Lower bounds from spin-reflection positivity for an open chain of 6 sites in the Hubbard model

The six sites have one orbital each, and the five bonds are 1–2–3–4–5–6. The Hamiltonian is H = −t Σ hᵢⱼ + U Σ nᵢ↑nᵢ↓, where hᵢⱼ = Σσ (c†ᵢσ cⱼσ + h.c.) hops along a bond. Here t = 1 and U = 6, so energies are in units of t.

E(M) is the lowest energy of this finite lattice model with six electrons and Sᶻ = M, that is, with total spin at least M. We certify these energies and the spin gap.

Bounds are rounded outwards (lower ones down, upper ones up), unless marked ≈. Differences and percentages come from the printed numbers.

Sites 1, 3 and 5 form one sublattice, against three in the other, and we start from half the difference, M = 0. Exchange particles and holes for the down spins, with a sign on one sublattice. A state becomes a 20×20 matrix W, indexed by the occupations a of three up electrons and b of three down holes. H acts as L(W) = TW + WT + D∘W, where T is the spinless hopping, ∘ multiplies entries, and D(a, b) = 18 − 6a·b. The cross term is minus a Gram matrix.

Replacing a Hermitian W by |W| can't raise that term and changes no other, so some lowest state has W₀ ⪰ 0 (Lieb). If W ≻ 0 and L(W) ⪰ eW, then E(0) tr(W₀W) = tr(W₀L(W)) ≥ e tr(W₀W). This matrix form of Barta's bound needs only 20×20 factorizations for 400 amplitudes. The one-electron levels are ±1.802, ±1.247 and ±0.445. W = 1 has L(W) = 2T, so the lowest three give e ≈ 2×(−3.494) = −6.988. The best determinant found gives −1.62919 and a converged Lanczos vector −2.26671. Errors below are measured from the latter, as shares of the correlation energy between the two, 0.63752.

The matrix exp(−βT) is a projected spin-density-wave state, and multiplying its entries by exp(−gD), a Gutzwiller factor, keeps it positive. With tr W² = 1 and δ = 10⁻⁷ added to the diagonal, the largest e and the Rayleigh quotient bracket E(0) (a dash is below −100):

β | g = 0 | g = 0.05 | g = 0.1 | g = 0.2 | g = 0.3
0.15 | [−4.4, −1.36] | [−5.0, −1.1] | [−5.5, −0.8] | [−6.1, −0.5] | [−6.5, −0.2]
0.3 | [−2.88, −1.89] | [−3.5, −1.73] | [−4.2, −1.46] | [−5.3, −0.9] | [−6.0, −0.5]
0.4 | [−8.2, −1.87] | [−2.75, −1.93] | [−3.6, −1.74] | [−4.9, −1.1] | [−5.8, −0.7]
0.7 | [−39, −1.0] | [−10.6, −1.83] | [−3.15, −2.08] | [−3.9, −1.71] | [−5.1, −1.1]
1.5 | [–, 1.0] | [−29, −0.6] | [−10.4, −1.69] | [−3.9, −2.11] | [−4.3, −1.57]
3 | [–, 1.9] | [−42, 0.0] | [−18, −1.2] | [−8.6, −2.03] | [−6.2, −1.65]

The best lower bound here, at β = 0.4 and g = 0.05, errs by 76%, and the best upper bound, at β = 1.5 and g = 0.2, by 25%. Lanczos vectors grown from W = 1 needn't be positive, so δ is tuned for their lower bounds.

steps | least eigenvalue of W | δ | E(0) ≥ | error | E(0) ≤ | error
4 | 0.05 | 0.1 | −3.23 | 151% | −2.010 | 40%
8 | −0.008 | 0.03 | −2.66 | 62% | −2.250 | 2.6%
12 | 0.009 | 0.003 | −2.340 | 11% | −2.26596 | 0.12%
16 | 0.005 | 0.003 | −2.340 | 11% | −2.26669 | 0.0031%

After 40 Lanczos steps, W's eigenvalues begin 0.676, 0.456, 0.323, 0.264 and 0.222. With δ = 10⁻⁷ it proves −2.26672 ≤ E(0) ≤ −2.26671, in 0.01 s. Other sectors go the same way.

M | size of W | free electrons | E(M) ≥ | E(M) ≤ | E(M) − E(M − 1)
0 | 20 | −6.988 | −2.2668 | −2.2667 | –
1 | 15 | −6.098 | −1.9707 | −1.9706 | [0.2960, 0.2962]
2 | 6 | −3.604 | −1.1319 | −1.1318 | [0.8387, 0.8389]
3 | 1 | 0.000 | 0.0000 | 0.0000 | [1.1318, 1.1319]

So the ground state is a singlet, and the lowest state of higher spin is 0.2960 to 0.2962 above it, against 0.890 for free electrons.